Diffusion coefficient of an exclusion process with neighbour-dependent hopping

Each site of an infinite chain is empty (0) or holds a particle (1). Strings of adjacent sites change at these rates:
0100 ⇌ 0010: 1 both ways
0101 ⇌ 0011: 2 both ways
1100 ⇌ 1010: 10 both ways
1101 ⇌ 1011: 1 both ways
In equilibrium the sites are independent, and 0, 1 have probabilities 2/3, 1/3. Particles are conserved, so there is no gap: if nothing else is conserved, hydrodynamics predicts that a wave of small wave number k relaxes at the rate Dk². Bound the Green–Kubo coefficient D.

Bounds are rounded outwards (lower ones down, upper ones up). Percentages come from the printed bounds, and the one after “at least” is rounded down.

The density is 1/3, and the particle number's variance per site is χ = 2/9. By the Varadhan–Spohn formula, Dχ is the infimum of ΣPc(d + δG)². The sum is over the forward moves, of probability P, rate c and particle displacement d, and δG is the change in any weighted count G of local patterns. G = 0 gives Dχ ≤ (8/81) + (4/81)(2) + (4/81)(10) + (2/81) = 58/81, so D ≤ 29/9.

Upper bounds. Let N count a pattern, with * for any site. Scaling one count optimally removes b²/A, where b = ΣPc·d·δG and A = ΣPc·δG². For G = N(11), the flux Pc splits by (d, δG) as (1, −1): 40/81, (1, 0): 10/81, (1, 1): 8/81. The best distinct gains from a pattern of up to 4 sites that contains no 0, alone or less its mirror image:
G | b | A | D ≤
N(11) | −32/81 | 16/27 | 2.038
N(1*1) | 32/81 | 664/729 | 2.452
N(111) | −32/243 | 152/729 | 2.848
N(1*11) | −80/729 | 56/243 | 2.988
N(11*1) | 80/729 | 376/2187 | 2.908
N(1*11) − N(11*1) | −160/729 | 2480/6561 | 2.649
Together, N(11) and N(1*11) − N(11*1) have A = [[3888,1152], [1152,2480]]/6561 and b = (−32/81, −160/729). The weights −A⁻¹b = (230/401, 126/401) remove b·A⁻¹b, and give D ≤ 1.893.

Lower bounds. Take other reversible rates a, of either sign, on the same moves, such that forward minus backward rates in a window equal h(window less its last site) − h(window less its first). Then ΣPa·δG = 0 for every G, and Cauchy–Schwarz gives Dχ ≥ (ΣPad)²/Σ(Pa²/c).
With each rule padded to 4 sites, take a = 3 for 0100→0010, 4 for 0101→0011, 4 for 1100→1010, 5 for 1101→1011. Then h = 3[*1*] + [*11] − [1*1] + [11*], where brackets test a pattern. So Dχ ≥ (22/27)²/(802/405), and D ≥ 605/401.
With each rule padded to 6 sites, take a = 3 for 001000→000100, 4 for 001001→000101, 4 for 101000→100100, 5 for 101001→100101, 7 for 001010→000110, 4 for 001011→000111, 8 for 101010→100110, 5 for 101011→100111, 7 for 011000→010100, 8 for 011001→010101, 4 for 111000→110100, 5 for 111001→110101, 7 for 011010→010110, 4 for 011011→010111, 4 for 111010→110110, 1 for 111011→110111. Then h = 3[**1**] + [**1*1] + 4[**11*] − 4[**111] − [*1**1] − 3[*1*1*] + 4[*1*11] + 4[*11**] − 4[*111*] − [1**1*] + [1*1**] + 4[11*1*] − 4[111**]. So Dχ ≥ (10/9)²/(12182/3645), and D ≥ 1.662.

Optimizing over all patterns, or all such rates, within a window:
sites | independent choices of a | D ≥ | D ≤ | seconds
2 | – | – | 2.038 | <0.01
3 | – | – | 2.038 | <0.01
4 | 2 | 1.509 | 1.846 | <0.01
5 | – | – | 1.844 | 0.01
6 | 4 | 1.663 | 1.836 | 0.04
7 | – | – | 1.8340 | 0.2
8 | 10 | 1.812 | 1.8321 | 0.7
10 | 32 | 1.8251 | – | 1

So 1.8251 ≤ D ≤ 1.8321, a width of 0.38% of the upper bound. The uncorrelated estimate G = 0 is too high by at least 75%. With the same rates at other densities (a on 8 sites, G on 7):
density | bound from G = 0 | D ≥ | D ≤
1/19 | 1.499 | 1.221 | 1.222
1/7 | 2.225 | 1.504 | 1.508
3/5 | 3.400 | 1.857 | 1.885
9/11 | 2.488 | 1.594 | 1.602